Ising model on the triangular bilayer, with J₁, J₁′, J₃, J₄, J₄′ and h

The infinite triangular bilayer consists of the integer points (x, y, z) with z = 0 or 1, with metric R² = x² + xy + y² + z². Each site has a spin σ = ±1, and H = Σ J σᵢσⱼ − Σ h σᵢ, counting each pair once, with couplings labelled by symmetry class.

class | R² | example | pairs per site
1 | 1 | (0,0,0) to (1,0,0), Δz = 0 | 3
1′ | 1 | (0,0,0) to (0,0,1), Δz = ±1 | 1/2
3 | 3 | (0,0,0) to (1,1,0) | 3
4 | 4 | (0,0,0) to (2,0,0), Δz = 0 | 3
4′ | 4 | (0,0,0) to (1,1,1), Δz = ±1 | 3

Bound the ground-state energy per site, E₀, for (J₁, J₁′, J₃, J₄, J₄′, h) = (5, 2, 2, 2, −1, 2), (3, 3, 1, −1, 3, 14) and (8, 2, 8, 9, 3, 107).

With spatial averages M = ⟨σ⟩ and C = ⟨σᵢσⱼ⟩, the energy per site is E = 3J₁C₁ + (1/2)J₁′C₁′ + 3J₃C₃ + 3J₄C₄ + 3J₄′C₄′ − hM. An inequality that holds in every state of a small cluster can be averaged over all the cluster's symmetry images. That makes it a linear constraint on these moments in any configuration, periodic or not. Below, a, b, c, … are the values on a cluster's sites, in order, and brackets give the classes of their pairs. Each step adds a constraint that the last optimum violates, and minimizes E again. The steps were picked from a wider search, with the final certificate known.

For (5, 2, 2, 2, −1, 2), E = −2M + 15C₁ + C₁′ + 6C₃ + 6C₄ − 3C₄′. Term by term, E ≥ −33 at the moments (M, C₁, C₁′, C₃, C₄, C₄′) = (1, −1, −1, −1, −1, 1).
On the pair a (0,0,0), b (1,1,0) [in class 3], L₁ = ⟨(1−a)(1−b)⟩ = 1 − 2M + C₃ ≥ 0. It was −2 at the last optimum; now linear programming gives E ≥ −31 at (0, −1, −1, −1, −1, 1).
On the equilateral triangle a (0,0,0), b (1,0,0), c (0,1,0) [all pairs in class 1], ⟨(a+b+c)²⟩ = 3 + 6C₁ ≥ 1, as the sum is odd, so L₂ = 1 + 3C₁ ≥ 0. It was −2; now E ≥ −21 at (0, −1/3, −1, −1, −1, 1).
On (0,0,0), (2,0,0), (0,2,0) [all pairs in class 4], (a+b+c)² ≥ 1 gives L₃ = 1 + 3C₄ ≥ 0. It was −2; now E ≥ −17 at (0, −1/3, −1, −1, −1/3, 1).
On (2,0,0), (0,1,0), (1,2,0) [all pairs in class 3], (a+b+c)² ≥ 1 gives L₄ = 1 + 3C₃ ≥ 0. It was −2; now E ≥ −41/3 at (1/3, −1/3, −1, −1/3, −1/3, 1).
On (0,0,0), (0,0,1) [in class 1′], L₅ = ⟨(1−a)(1−b)⟩ = 1 − 2M + C₁′ ≥ 0. It was −2/3; now E ≥ −13 at (1/3, −1/3, −1/3, −1/3, −1/3, 1).
On (0,1,0), (1,2,0), (2,0,1) [ab in class 3; ac, bc in 4′], (a+b−c)² ≥ 1 gives L₆ = 1 + C₃ − 2C₄′ ≥ 0. It was −4/3; now E ≥ −11 at (1/3, −1/3, −1/3, −1/3, −1/3, 1/3).
On the centred hexagon a (1,0,0), b (2,0,0), c (0,1,0), d (1,1,0), e (2,1,0), f (0,2,0), g (1,2,0) [ab, ac, ad, bd, be, cd, cf, de, df, dg, eg, fg in 1; ae, af, bc, bg, cg, ef in 3; ag, bf, ce in 4], ⟨(a+b+c+d+e+f+g)²⟩ = 7 + 24C₁ + 12C₃ + 6C₄ ≥ 1, so L₇ = 1 + 4C₁ + 2C₃ + C₄ ≥ 0. It was −4/3; now E ≥ −8 at (2/3, −1/3, 1/3, 1/3, −1/3, 2/3).
On a (1,0,0), b (2,0,0), c (0,1,0), d (1,1,0), e (2,1,0), f (0,2,0), g (1,2,0), k (1,0,1), l (2,0,1), m (0,1,1), o (1,1,1), p (2,1,1), r (0,2,1), s (1,2,1), add these lines, whose means follow the arrows:
  4(ad + bd + cd + de + df + dg + ko + lo + mo + op + or + os) + 2(ab + ac + be + cf + eg + fg + kl + km + lp + mr + ps + rs) → 72C₁
  6do → 6C₁′
  2(ae + af + bc + bg + cg + ef + kp + kr + lm + ls + ms + pr) → 24C₃
  3(ag + bf + ce + ks + lr + mp) → 18C₄
  −(ap + ar + bm + bs + cl + cs + ek + er + fk + fp + gl + gm) → −12C₄′
  ao + bo + co + dk + dl + dm + dp + dr + ds + eo + fo + go − (al + am + bk + bp + ck + cr + el + es + fm + fs + gp + gr) → 0, in a further class 2, with R² = 2
Over 2¹⁴ states the least sum is −24, so L₈ = 4 + 12C₁ + C₁′ + 4C₃ + 3C₄ − 2C₄′ ≥ 0. It was −2/3; now E ≥ −22/3 at (2/3, −1/3, 1, 1/3, −1/3, 2/3).
On the sites of L₈, add:
  −3(a + b + c + e + f + g + k + l + m + p + r + s) − 6(d + o) → −48M
  5(ad + bd + cd + de + df + dg + ko + lo + mo + op + or + os) + 4(ab + ac + be + cf + eg + fg + kl + km + lp + mr + ps + rs) → 108C₁
  6do → 6C₁′
  4(ae + af + bc + bg + cg + ef + kp + kr + lm + ls + ms + pr) → 48C₃
  6(ag + bf + ce + ks + lr + mp) → 36C₄
  −2(ap + ar + bm + bs + cl + cs + ek + er + fk + fp + gl + gm) → −24C₄′
  2(ao + bo + co + dk + dl + dm + dp + dr + ds + eo + fo + go) − 2(al + am + bk + bp + ck + cr + el + es + fm + fs + gp + gr) → 0, in class 2
Over 2¹⁴ states the least sum is −42, so L₉ = 7 − 8M + 18C₁ + C₁′ + 8C₃ + 6C₄ − 4C₄′ ≥ 0. It was −16/3; now E ≥ −6 at (0, −1/3, 1, 1/3, −1/3, 2/3).
The certificate is E + 6 = (5/8)L₃ + (1/4)L₆ + (3/8)L₇ + (3/4)L₈ + (1/4)L₉, in which no term is negative. From above, a search of periodic cells suggests σ = −1 only where 2x − y + 4z ≡ 0, 1, 2, 3 mod 8 (16-site cell). Per cell 24 of 48, 8 of 8, 32 of 48, 32 of 48 and 16 of 48 pairs are antiparallel, and the moments are (0, 0, −1, −1/3, −1/3, 1/3), so E₀ = −6.
Relative to the ordering energy (a uniformly random configuration’s energy minus this one’s), 6, the gap went 450%, 417%, 250%, 183%, 128%, 117%, 83%, 33%, 22%, 0, and dropping one constraint reopens it to 21% (L₃), 5.6% (L₆), 4.2% (L₇), 25% (L₈) or 22% (L₉). The simpler choice of σ = −1 only where x − y + 3z ≡ 0, 1, 3 mod 6 (12-site cell) has moments (0, −1/3, 1/3, 5/9, −1/3, 7/9), so the certificate's nonzero terms are L₇ = 4/9 and L₉ = 2/3, and it lies (3/8)·(4/9) + (1/4)·(2/3) = 1/3 above the lower bound.

For (3, 3, 1, −1, 3, 14), E = −14M + 9C₁ + (3/2)C₁′ + 3C₃ − 3C₄ + 9C₄′. With L₁ to L₉, E ≥ −49/2 at (1, −1/3, 1, 1, 1, −1).
On (0,0,0), (1,0,0) [in class 1], L₁₀ = ⟨(1−a)(1−b)⟩ = 1 − 2M + C₁ ≥ 0. It was −4/3; now E ≥ −127/6 at (1/3, −1/3, −1/3, −1/3, 1, −1).
On the sites of L₆, (a+b+c)² ≥ 1 gives L₁₁ = 1 + C₃ + 2C₄′ ≥ 0. It was −4/3; now E ≥ −103/6 at (1/3, −1/3, −1/3, 1, 1, −1).
On (0,0,0), (2,0,0), (0,1,0) [ac in 1; bc in 3; ab in 4], (a−b+c)² ≥ 1 gives L₁₂ = 1 + C₁ − C₃ − C₄ ≥ 0. It was −4/3; now E ≥ −91/6 at (1/3, −1/3, −1/3, −1/3, 1, −1/3).
On a (1,−1,0), b (−1,0,0), c (0,0,0), d (1,0,0), e (2,0,0), f (0,1,0), g (1,−1,1), k (0,1,1), add:
  −(c + d) − 3(a + f) − 4(b + e) − 6(g + k) → −28M
  ac + ad + bc + cd + cf + de + df → 7C₁
  2(ag + fk) → 4C₁′
  4gk + ab + ae + af + bf + ef → 9C₃
  −(bd + ce) → −2C₄
  3(bg + bk + eg + ek) + 2(ak + fg) → 16C₄′
Over 2⁸ states the least sum is −14, so L₁₃ = 14 − 28M + 7C₁ + 4C₁′ + 9C₃ − 2C₄ + 16C₄′ ≥ 0. It was −28/3; now E ≥ −67/6 at (1/3, −1/3, 1, 1, −1/3, −1).
On a (0,0,0), b (1,0,0), c (2,0,0), d (0,1,0), e (1,1,0), f (0,2,0), g (1,0,1), k (0,1,1), l (1,1,1), add:
  −(a + b + c + d + e + f) − 2(g + k + l) → −12M
  2(gk + gl + kl) + ab + ad + bc + bd + be + ce + de + df + ef → 15C₁
  −(ae + bf + cd) → −3C₃
  −2(ac + af + cf) → −6C₄
  2(al + ck + fg) → 6C₄′
Over 2⁹ states the least sum is −12, so L₁₄ = 4 − 4M + 5C₁ − C₃ − 2C₄ + 2C₄′ ≥ 0. It was −4/3; now E ≥ −21/2 at (0, −1/3, −1/3, −1/3, 1, −1/3).
On a (1,−1,0), b (−1,0,0), c (1,0,0), d (2,0,0), e (0,1,0), f (1,2,0), g (1,−1,1), k (2,0,1), l (0,1,1), add:
  −(b + c + f) − 2(a + d + e + g + k) − 3l → −16M
  ac + cd + ce → 3C₁
  ag + dk + el → 3C₁′
  ad + ae + de + gk + gl + kl → 6C₃
  −(bc + cf) → −2C₄
  ak + al + bg + bl + dg + dl + eg + ek + fk + fl → 10C₄′
Over 2⁹ states the least sum is −8, so L₁₅ = 8 − 16M + 3C₁ + 3C₁′ + 6C₃ − 2C₄ + 10C₄′ ≥ 0. It was −4/3; now E ≥ −917/90 at (8/45, −1/3, 7/15, 1/45, 13/45, −23/45).
On a cluster of 15 sites, optimized weights (not listed), checked on all 2¹⁵ states, give L₁₆ = 67 − 84M + 63C₁ + 3C₁′ + 12C₃ − 24C₄ + 63C₄′ ≥ 0. It was −32/5; now E ≥ −59/6 at (16/51, −1/3, 11/51, −1/51, 19/51, −3/17).
The certificate is E + 59/6 = (11/18)L₂ + (1/12)L₁₃ + (5/12)L₁₄ + (1/3)L₁₅ + (1/18)L₁₆. Take σ = −1 only at (0,0,0), (3,0,0), (1,1,0), (0,3,0), (1,0,1), (2,0,1), (0,1,1), (2,1,1), (0,2,1), (1,2,1), with periods (2,2,0), (−2,4,0) (24-site cell). Per cell 48 of 72, 10 of 12, 12 of 72, 42 of 72 and 60 of 72 pairs are antiparallel, and the moments are (1/6, −1/3, −2/3, 2/3, −1/6, −2/3), so E₀ = −59/6.
Relative to the ordering energy, 59/6, the gap went 149%, 115%, 75%, 54%, 14%, 6.8%, 3.6%, 0, and dropping one constraint reopens it to 2.3% (L₂), 0.73% (L₁₃), 1.7% (L₁₄), 4.5% (L₁₅) or 3.6% (L₁₆). The simpler choice of σ = −1 only at (0,0,0), (1,0,1), (0,1,1), with periods (1,1,0), (−1,2,0) (6-site cell) has moments (0, −1/3, −1, 1, −1/3, −1), so the certificate's nonzero terms are L₁₃ = 4/3 and L₁₅ = 2/3, and it lies (1/12)·(4/3) + (1/3)·(2/3) = 1/3 above the lower bound.

For (8, 2, 8, 9, 3, 107), E = −107M + 24C₁ + C₁′ + 24C₃ + 27C₄ + 9C₄′. With L₁ to L₁₆, E ≥ −283/4 at (1, 1, 1, 1, −1/3, −5/12).
On (0,0,0), (2,0,0) [in class 4], L₁₇ = ⟨(1−a)(1−b)⟩ = 1 − 2M + C₄ ≥ 0. It was −4/3; now E ≥ −1619/28 at (3/7, −1/7, 1, −1/7, −1/7, −1/4).
On the regular hexagon a (1,0,0), b (2,0,0), c (0,1,0), d (2,1,0), e (0,2,0), f (1,2,0) [ab, ac, bd, ce, df, ef in 1; ad, ae, bc, bf, cf, de in 3; af, be, cd in 4], ⟨(a+b+c+d+e+f−3)²⟩ = 15 − 36M + 12C₁ + 12C₃ + 6C₄ ≥ 1, so L₁₈ = 7 − 18M + 6C₁ + 6C₃ + 3C₄ ≥ 0. It was −20/7; now E ≥ −23159/471 at (1/3, −106/471, 1, 106/471, −1/3, −96/157).
On a (1,0,0), b (2,0,0), c (0,1,0), d (1,1,0), e (2,1,0), f (0,2,0), g (1,2,0), k (1,0,1), l (2,0,1), m (0,1,1), o (2,1,1), p (0,2,1), r (1,2,1), add:
  4d − 6(a + b + c + e + f + g) − 7(k + l + m + o + p + r) → −74M
  2(kl + km + lo + mp + or + pr) + ab + ac + be + cf + eg + fg → 18C₁
  2(ko + kp + lm + lr + mr + op) + ae + af + bc + bg + cg + ef → 18C₃
  3(kr + lp + mo) + 2(ag + bf + ce) → 15C₄
  ao + ap + bm + br + cl + cr + ek + ep + fk + fo + gl + gm → 12C₄′
  al + am + bk + bo + ck + cp + el + er + fm + fr + go + gp − 2(dk + dl + dm + do + dp + dr) → 0, in class 2
Over 2¹³ states the least sum is −31, so L₁₉ = 31 − 74M + 18C₁ + 18C₃ + 15C₄ + 12C₄′ ≥ 0. It was −2828/471; now E ≥ −46 at (1/3, −11/45, −1/3, 11/45, −1/3, −1/9).
On a (2,−1,0), b (0,0,0), c (1,0,0), d (2,0,0), e (3,0,0), f (0,1,0), g (1,1,0), k (2,1,0), l (−1,2,0), m (0,2,0), o (1,2,0), p (2,2,0), r (0,3,0), s (1,1,1), add:
  −5(a + b + e + l + p + r) − 8(c + d + f + k + m + o) − 9(g + s) → −96M
  2(cd + cf + cg + dg + dk + fg + fm + gk + gm + go + ko + mo) + ac + ad + bc + bf + de + ek + fl + kp + lm + mr + op + or → 36C₁
  gs → C₁′
  2(ck + cm + df + do + fo + km) + ab + ae + ag + bg + bl + eg + ep + gl + gp + gr + lr + pr → 24C₃
  2(co + dm + fk) + af + ak + bd + bm + ce + cl + dp + eo + fr + kr + lo + mp → 18C₄
  2(as + bs + es + ls + ps + rs) → 12C₄′
Over 2¹⁴ states the least sum is −37, so L₂₀ = 37 − 96M + 36C₁ + C₁′ + 24C₃ + 18C₄ + 12C₄′ ≥ 0. It was −28/5, but (1/3, 2/9, −1/3, −2/9, −1/3, −1/9) still reaches −46.
On a cluster of 19 sites, optimized weights (not listed), checked on all 2¹⁹ states, give L₂₁ = 125 − 304M + 60C₁ + 12C₁′ + 84C₃ + 75C₄ + 48C₄′ ≥ 0. It was −16; now E ≥ −498/11 at (19/33, 26/99, 5/33, 2/9, 5/33, 5/99).
On the sites of L₂₀, add:
  −7g − 9(a + b + e + l + p + r + s) − 11(c + d + f + k + m + o) → −136M
  2(cd + cf + dk + fm + ko + mo) + ac + ad + bc + bf + cg + de + dg + ek + fg + fl + gk + gm + go + kp + lm + mr + op + or → 30C₁
  gs → C₁′
  2(ab + ae + bl + ck + cm + df + do + ep + fo + km + lr + pr) + ag + bg + eg + gl + gp + gr → 30C₃
  2(af + ak + bd + bm + ce + cl + co + dm + dp + eo + fk + fr + kr + lo + mp) → 30C₄
  2(as + bs + es + ls + ps + rs) → 12C₄′
Over 2¹⁴ states the least sum is −57, so L₂₂ = 57 − 136M + 30C₁ + C₁′ + 30C₃ + 30C₄ + 12C₄′ ≥ 0. It was −16/11; now E ≥ −1126/25 at (11/25, 14/75, 13/25, 2/75, −3/25, −1/25).
The certificate is E + 1126/25 = (213/25)L₁₇ + (119/100)L₁₈ + (23/100)L₁₉ + (3/25)L₂₀ + (3/50)L₂₁ + (4/25)L₂₂. Take σ = −1 only where 4x − 3y ≡ 0, 1, 3, 5, 16, 18 mod 20 (40-site cell). Per cell 48 of 120, 0 of 20, 64 of 120, 72 of 120 and 64 of 120 pairs are antiparallel, and the moments are (2/5, 1/5, 1, −1/15, −1/5, −1/15), so −1126/25 ≤ E₀ ≤ −223/5. The gap, (3/25)·(4/5) + (3/50)·(18/5) + (4/25)·(4/5) = 11/25, comes from L₂₀ = 4/5, L₂₁ = 18/5 and L₂₂ = 4/5. The search did not close it.
Relative to the ordering energy, 223/5, the gap went 59%, 30%, 10%, 3.1%, 3.1%, 1.5%, 0.99%, and dropping one constraint widens it to 3.1% (L₁₇), 3.4% (L₁₈), 1.4% (L₁₉), 2.6% (L₂₀), 3.1% (L₂₁) or 1.5% (L₂₂). The simpler choice of σ = −1 only at (0,0,0), (2,1,0), (1,2,0), (0,0,1), (2,1,1), (1,2,1), with periods (2,2,0), (−2,4,0) (24-site cell) has moments (1/2, 1/3, 1, 0, 0, 0), so the certificate's nonzero terms are L₂₀ = 2 and L₂₁ = 5, and it lies (3/25)·2 + (3/50)·5 = 27/50 above the lower bound.

The searches whose results were kept took 7 s.